A donor off centre in a square quantum well

An electron between hard walls at z = 0 and 1 has H = ½p² − 1/r, with r measured from z = 0.25 on the axis, in effective atomic units. In the continuum, enclose E, the lowest level with L_z = −1, measured from ½π².

Bounds are rounded outwards (lower ones down, upper ones up), with the costs Δ rounded down, and θ and the lowest K up. Percentages come from the printed bounds, and the one after “at most” is rounded up.

With ρ the distance in the plane, 1/r ≤ 1/ρ gives the two-dimensional level n = 3/2, E ≥ −2/9.

Subband n is sin(nπz). The next six subbands, 2, 3, 4, 5, 6 and 7, cost 3, 8, 15, 24, 35 and 48 times ½π² more than the lowest, or at least Δ = 14.8, 39.4, 74, 118, 172 and 236. Hydrogen's level n = 2 gives ⟨1/r⟩ ≤ √(2⟨K⟩)/2 for the whole kinetic energy K. The ratio of that bound to K's excess over the threshold falls as K grows. So in the higher subbands it is greatest at their lowest K, about 19.8, where it's √39.6/29.6 ≤ θ = 0.22. So 0.78Δ is left after the attraction. Let V(ρ) be the elements of 1/r from the lowest subband, with V₁ the diagonal one. Keeping that subband alone, the planar well of depth V₁ bounds E from above. Completing a square with each higher subband's remaining cost gives the deeper well W = V₁ + ΣV²/(0.78Δ), which bounds it from below. The table shows three of the V. Its W sums five, unrounded, and charges the rest of the variance to the sixth Δ.
ρ | 1/ρ | V₁ | V to 2 | V to 3 | V to 4 | variance of 1/r | W | 0.97/ρ + 0.01
0.04 | 25.0 | 6.39 | 4.5 | 1.7 | −0.65 | 33 | 8.35 | 24.3
0.07 | 14.3 | 5.28 | 3.1 | 0.85 | −0.53 | 13 | 6.17 | 13.9
0.1 | 10.0 | 4.58 | 2.3 | 0.45 | −0.42 | 6.3 | 5.05 | 9.71
0.2 | 5.00 | 3.26 | 1.0 | 0.0012 | −0.18 | 1.2 | 3.35 | 4.86
0.4 | 2.50 | 2.07 | 0.33 | −0.065 | −0.031 | 0.11 | 2.08 | 2.44
0.8 | 1.25 | 1.17 | 0.067 | −0.023 | 1.1e-4 | 0.0051 | 1.17 | 1.22
1 | 1.00 | 0.958 | 0.038 | −0.014 | 9.1e-4 | 0.0016 | 0.958 | 0.980
2 | 0.500 | 0.494 | 0.0054 | −0.0022 | 3.4e-4 | 3.4e-5 | 0.494 | 0.495
4 | 0.250 | 0.249 | 6.9e-4 | −2.9e-4 | 5.3e-5 | 5.7e-7 | 0.249 | 0.253
8 | 0.125 | 0.125 | 8.8e-5 | −3.7e-5 | 6.9e-6 | 9.2e-9 | 0.125 | 0.131
The last column is proved to exceed W, so E ≥ −0.01 − 0.97²/(2·1.5²) ≥ −0.220. The mean squared separation along z is 1·(7/48 − 0.5/π²) ≈ 0.0952, so far out V₁ ≈ 1/ρ − 0.0476/ρ³.

Fine staircases put V₁'s level between −0.212151 and −0.212091, so E ≤ −0.212091. All the V² add up to the variance of 1/r in the lowest subband, so W's sum can stop after a few terms, with the remainder charged to the next Δ:
terms | next Δ | lower | gap/binding | seconds
0 | 14.8 | −0.212257 | 0.078% | 0.6
1 | 39.4 | −0.212251 | 0.075% | 0.7
2 | 74 | −0.212250 | 0.075% | 0.6
3 | 118 | −0.212250 | 0.075% | 0.6
5 | 236 | −0.212250 | 0.075% | 0.6
So one subband misses at most 0.075% of the binding energy, which is taken at the upper bound. The staircases' own error is 38% of the last gap.

The one-subband state has ⟨ρ⟩ ≈ 3.15 and ⟨V₁⟩ ≈ 0.409, and ⟨V²⟩/Δ is 0.0011/14.8 ≈ 7.4e-5 for 2, 4.9e-5/39.4 ≈ 1.2e-6 for 3, 1.7e-5/74 ≈ 2.3e-7 for 4, 2.0e-5/118 ≈ 1.7e-7 for 5 and 7.7e-6/172 ≈ 4.5e-8 for 6 (uncertified).

Moving the donor (at the centre only odd n couple):
its z | θ | lower | upper | gap/binding
0.5 | 0.12 | −0.2179680 | −0.2178868 | 0.037%
0.375 | 0.22 | −0.216442 | −0.216321 | 0.056%
0.25 | 0.22 | −0.212250 | −0.212091 | 0.075%
0.125 | 0.22 | −0.206364 | −0.206214 | 0.073%
0 | 0.22 | −0.199744 | −0.199619 | 0.063%
−0.25 | 0.22 | −0.1863654 | −0.1862791 | 0.046%